Eleven impenetrable particles of unequal masses

Point particles of masses 3, 2, 2, 6, 2, 6, 4, 6, 2, 2 and 6 keep that order in a hard box of length 1. H = −Σ(1/mᵢ)∂ᵢ², and ψ vanishes at every contact, so this is a billiard in an 11-simplex. Bound its ground energy E, in units of π².

Bounds are rounded outwards (lower ones down, upper ones up). Percentages come from the printed bounds.

Equal masses m are free fermions with E = 506/m, and adding mass lowers E, so 253/3 ≤ E ≤ 253.

Let s₀, …, s₁₁ be the gaps. Their product φ is positive, and its local energy Hφ/φ, whose minimum is a lower bound (Barta), is 2/(3s₀s₁) + 1/(s₁s₂) + 1/(s₂s₃) + 1/(3s₃s₄) + 1/(s₄s₅) + 1/(3s₅s₆) + 1/(2s₆s₇) + 1/(3s₇s₈) + 1/(s₈s₉) + 1/(s₉s₁₀) + 1/(3s₁₀s₁₁). Apply AM–GM with the weights (7, 6, 7, 3, 8, 3, 6, 3, 7, 6, 5)/61. The resulting monomial is least at s = (7, 13, 13, 10, 11, 11, 9, 9, 10, 13, 11, 5)/122, so π²E ≥ 8×61³/(5⁵·7⁷·9¹⁸·10²⁰·11³³·12¹²·13³⁹·14¹⁴·16⁸·18⁹·21⁷·24⁶·30⁵)^(1/61), or E ≥ 99.64.

Dropping the kinetic energy of every (k + 1)-th particle turns it into a wall that may stand anywhere. A block between walls costs e/length², and by Hölder the blocks together cost at least (Σ∛e)³. Unequal blocks are triangles and tetrahedra, certified by finite elements. Their e and all cube roots are rounded down.

k | frozen particles | blocks' masses and e | cost
1 | 1, 3, 5, 7, 9, 11 | (2) 1/2; (6) 1/6; (6) 1/6; (6) 1/6; (2) 1/2 | (0.793 + 0.550 + 0.550 + 0.550 + 0.793)³ ≥ 33.88
1 | 2, 4, 6, 8, 10 | (3) 1/3; (2) 1/2; (2) 1/2; (4) 1/4; (2) 1/2; (6) 1/6 | (0.693 + 0.793 + 0.793 + 0.629 + 0.793 + 0.550)³ ≥ 76.81
2 | 1, 4, 7, 10 | (2, 2) 5/2; (2, 6) 1.555; (6, 2) 1.555; (6) 1/6 | (1.357 + 1.158 + 1.158 + 0.550)³ ≥ 75.31
2 | 2, 5, 8, 11 | (3) 1/3; (2, 6) 1.555; (6, 4) 1.031; (2, 2) 5/2 | (0.693 + 1.158 + 1.010 + 1.357)³ ≥ 75.04
2 | 3, 6, 9 | (3, 2) 2.062; (6, 2) 1.555; (4, 6) 1.031; (2, 6) 1.555 | (1.272 + 1.158 + 1.010 + 1.158)³ ≥ 97.20
3 | 1, 5, 9 | (2, 2, 6) 5.063; (6, 4, 6) 2.662; (2, 6) 1.555 | (1.717 + 1.385 + 1.158)³ ≥ 77.30
3 | 2, 6, 10 | (3) 1/3; (2, 6, 2) 5.418; (4, 6, 2) 4.173; (6) 1/6 | (0.693 + 1.756 + 1.609 + 0.550)³ ≥ 97.84
3 | 3, 7, 11 | (3, 2) 2.062; (6, 2, 6) 3.514; (6, 2, 2) 5.063 | (1.272 + 1.520 + 1.717)³ ≥ 91.67
3 | 4, 8 | (3, 2, 2) 6.125; (2, 6, 4) 4.173; (2, 2, 6) 5.063 | (1.829 + 1.609 + 1.717)³ ≥ 136.9

Each particle moves in k of its k + 1 rows, so E ≥ 33.88 + 76.81 ≥ 110.6, E ≥ (75.31 + 75.04 + 97.20)/2 ≥ 123.7 and E ≥ (77.30 + 97.84 + 91.67 + 136.9)/3 ≥ 134.5. From above, try Πsᵃ, with a power a for each gap.

gap | adjacent Σ1/m | a | Σ(1/m)/(2a − 1) | mean s
s₀ | 1/3 | 5/4 | 2/9 | 3.5/46.5 = 0.075
s₁ | 1/3 + 1/2 = 5/6 | 3/2 | 5/12 | 4/46.5 = 0.086
s₂ | 1/2 + 1/2 = 1 | 7/4 | 2/5 | 4.5/46.5 = 0.097
s₃ | 1/2 + 1/6 = 2/3 | 3/2 | 1/3 | 4/46.5 = 0.086
s₄ | 1/6 + 1/2 = 2/3 | 3/2 | 1/3 | 4/46.5 = 0.086
s₅ | 1/2 + 1/6 = 2/3 | 3/2 | 1/3 | 4/46.5 = 0.086
s₆ | 1/6 + 1/4 = 5/12 | 5/4 | 5/18 | 3.5/46.5 = 0.075
s₇ | 1/4 + 1/6 = 5/12 | 5/4 | 5/18 | 3.5/46.5 = 0.075
s₈ | 1/6 + 1/2 = 2/3 | 3/2 | 1/3 | 4/46.5 = 0.086
s₉ | 1/2 + 1/2 = 1 | 7/4 | 2/5 | 4.5/46.5 = 0.097
s₁₀ | 1/2 + 1/6 = 2/3 | 3/2 | 1/3 | 4/46.5 = 0.086
s₁₁ | 1/6 | 1 | 1/6 | 3/46.5 = 0.065

With Σ(2a + 1) = 46.5 and the fourth column's sum, Dirichlet's integral gives π²E ≤ 45.5×44.5×(689/180)/4. A polynomial factor improves on it:

degree | terms | E ≤ | excess over 136.9 | time
0 | 1 | 196.4 | 43% | 9 ms
1 | 12 | 194.7 | 42% | 8 ms
2 | 78 | 180.0 | 31% | 20 ms
3 | 364 | 176.2 | 29% | 0.5 s

So 136.9 ≤ E ≤ 176.2, where the lower bound is the cost of freezing particles 4 and 8, since each row is a bound by itself. The last trial state has the mean gaps (0.070, 0.093, 0.100, 0.087, 0.087, 0.086, 0.074, 0.074, 0.087, 0.099, 0.086, 0.057).